Three lower bounds compared for a quadratic-plus-quartic potential in three dimensions

(a) A particle in three dimensions has H = −∇² + V with V = r⁴ − r²/4 (ħ²/2m = 1). E₀ is its lowest energy with angular momentum ℓ = 2. Bound E₀ by a solvable potential, by a factorization and by Temple's inequality.
(b) As in (a), with V = r⁴ − r².

Bounds are rounded outwards (lower ones down, upper ones up). Gaps, percentages and ratios of misses come from the rounded numbers as printed.

(a) Writing ψ = r²Yf(r), with Y a spherical harmonic, makes f a radial function in 7 dimensions, with ∇²f = f″ + 6f′/r and weight r⁶.

The harmonic potential V₀ = 4r² has levels eₙ = 2(4n + 7). Since
  V − V₀ + 289/64 = r⁴ − 17r²/4 + 289/64 = (r² − 17/8)² ≥ 0
min–max gives E₀ ≥ 14 − 289/64 = 607/64.

For real W(r), integrating ‖f′ + Wf‖² by parts gives H = A†A + U, with A = d/dr + W and U = V + div W − W², where div W = W′ + 6W/r (it is enough to treat f that vanish near r = 0). As A†A ≥ 0, E₀ ≥ inf U, and a number lies under U if the difference can be written with no negative term. With W = br² + a, U = (1 − b²)r⁴ − (2ab + 1/4)r² + 8br − a² + 6a/r, and inf U is largest near a = 0.852 and b = 0.981. For W = 39r²/40 + 17/20,
  div W = 39r/5 + 51/(10r) and W² = 1521r⁴/1600 + 663r²/400 + 289/400
  U = 79r⁴/1600 − 763r²/400 + 39r/5 − 289/400 + 51/(10r)
  r(U − 307/30) = 79r⁵/1600 − 763r³/400 + 39r²/5 − 13147r/1200 + 51/10 = (r − 6/5)²[(r − 3)²(79r/1600 + 85/216) + 2269r²/129600 + 1141r/5400] + 2413r⁴/648000 + 829r³/360000 ≥ 0
so E₀ ≥ 307/30 > 10.233.

Let E₁ be the next level in this sector. With the same comparison to V₀ = 4r², min–max gives E₁ ≥ 22 − 289/64 = 1119/64 > 52/3. If E₁ ≥ ρ, then (H − E₀)(H − ρ) ≥ 0, so a state of mean energy η < ρ and variance σ² gives Temple's bounds η − σ²/(ρ − η) ≤ E₀ ≤ η.

For f = φ = e^(−r²), (H − 14)f = (r⁴ − 17r²/4)φ. Averaging over the normalized φ², ⟨rⁿ⁺²⟩/⟨rⁿ⟩ = (n + 7)/4, so ⟨r²⟩ = 7/4, ⟨r⁴⟩ = 63/16, ⟨r⁶⟩ = 693/64 and ⟨r⁸⟩ = 9009/256. Then
  (f, (H − 14)f) = ⟨r⁴ − 17r²/4⟩ = 63/16 − 119/16 = −7/2
  ‖(H − 14)f‖² = ⟨r⁸ − 17r⁶/2 + 289r⁴/16⟩ = 9009/256 − 11781/128 + 18207/256 = 1827/128
so η = 14 − 7/2 = 21/2 and σ² = 1827/128 − (7/2)² = 259/128. Thus E₀ ≥ 21/2 − (259/128)/(52/3 − 21/2) = 26775/2624 > 10.203.

So 10.233 ≤ E₀ ≤ 10.500, a gap of 2.6% of the height above the bottom of the well (10.4). Numerically (uncertified) E₀ ≈ 10.4106. On the same scale the lower bounds 9.484, 10.233 and 10.203 miss it by 8.9%, 1.7% and 2.0%, and the upper by 0.86%. Here the factorization comes 0.2076/0.1776 ≈ 1.2 times closer than Temple's inequality.

(b) The harmonic potential V₀ = 25r²/9 has levels eₙ = (5/3)(4n + 7). Since
  V − V₀ + 289/81 = r⁴ − 34r²/9 + 289/81 = (r² − 17/9)² ≥ 0
min–max gives E₀ ≥ 35/3 − 289/81 = 656/81.

With W = br² + a, U = (1 − b²)r⁴ − (2ab + 1)r² + 8br − a² + 6a/r, and inf U is largest near a = 0.663 and b = 0.963. For W = 24r²/25 + 67/100,
  div W = 192r/25 + 201/(50r) and W² = 576r⁴/625 + 804r²/625 + 4489/10000
  U = 49r⁴/625 − 1429r²/625 + 192r/25 − 4489/10000 + 201/(50r)
  r(U − 449/50) = 49r⁵/625 − 1429r³/625 + 192r²/25 − 94289r/10000 + 201/50 = (r − 5/4)²[(r − 5/2)²(49r/625 + 11/125) + (1/2)(r − 2)² + 311r/10000 + 57/2500] + 37r²/10000 + 221r/160000 ≥ 0
so E₀ ≥ 449/50 = 8.98.

The harmonic potential V₀ = 4r² has levels eₙ = 2(4n + 7). Since
  V − V₀ + 25/4 = r⁴ − 5r² + 25/4 = (r² − 5/2)² ≥ 0
min–max gives E₁ ≥ 22 − 25/4 = 63/4.

For f = φ = e^(−r²), (H − 14)f = (r⁴ − 5r²)φ. Averaging over the normalized φ², ⟨rⁿ⁺²⟩/⟨rⁿ⟩ = (n + 7)/4, so ⟨r²⟩ = 7/4, ⟨r⁴⟩ = 63/16, ⟨r⁶⟩ = 693/64 and ⟨r⁸⟩ = 9009/256. Then
  (f, (H − 14)f) = ⟨r⁴ − 5r²⟩ = 63/16 − 35/4 = −77/16
  ‖(H − 14)f‖² = ⟨r⁸ − 10r⁶ + 25r⁴⟩ = 9009/256 − 3465/32 + 1575/16 = 6489/256
so η = 14 − 77/16 = 147/16 and σ² = 6489/256 − (77/16)² = 35/16. Thus E₀ ≥ 147/16 − (35/16)/(63/4 − 147/16) = 425/48 > 8.854.

So 8.980 ≤ E₀ ≤ 9.188, a gap of 2.2% of the height above the bottom of the well (9.31). Numerically (uncertified) E₀ ≈ 9.0583. On the same scale the lower bounds 8.098, 8.980 and 8.854 miss it by 10%, 0.84% and 2.2%, and the upper by 1.4%. Here the factorization comes 0.2043/0.0783 ≈ 2.6 times closer than Temple's inequality.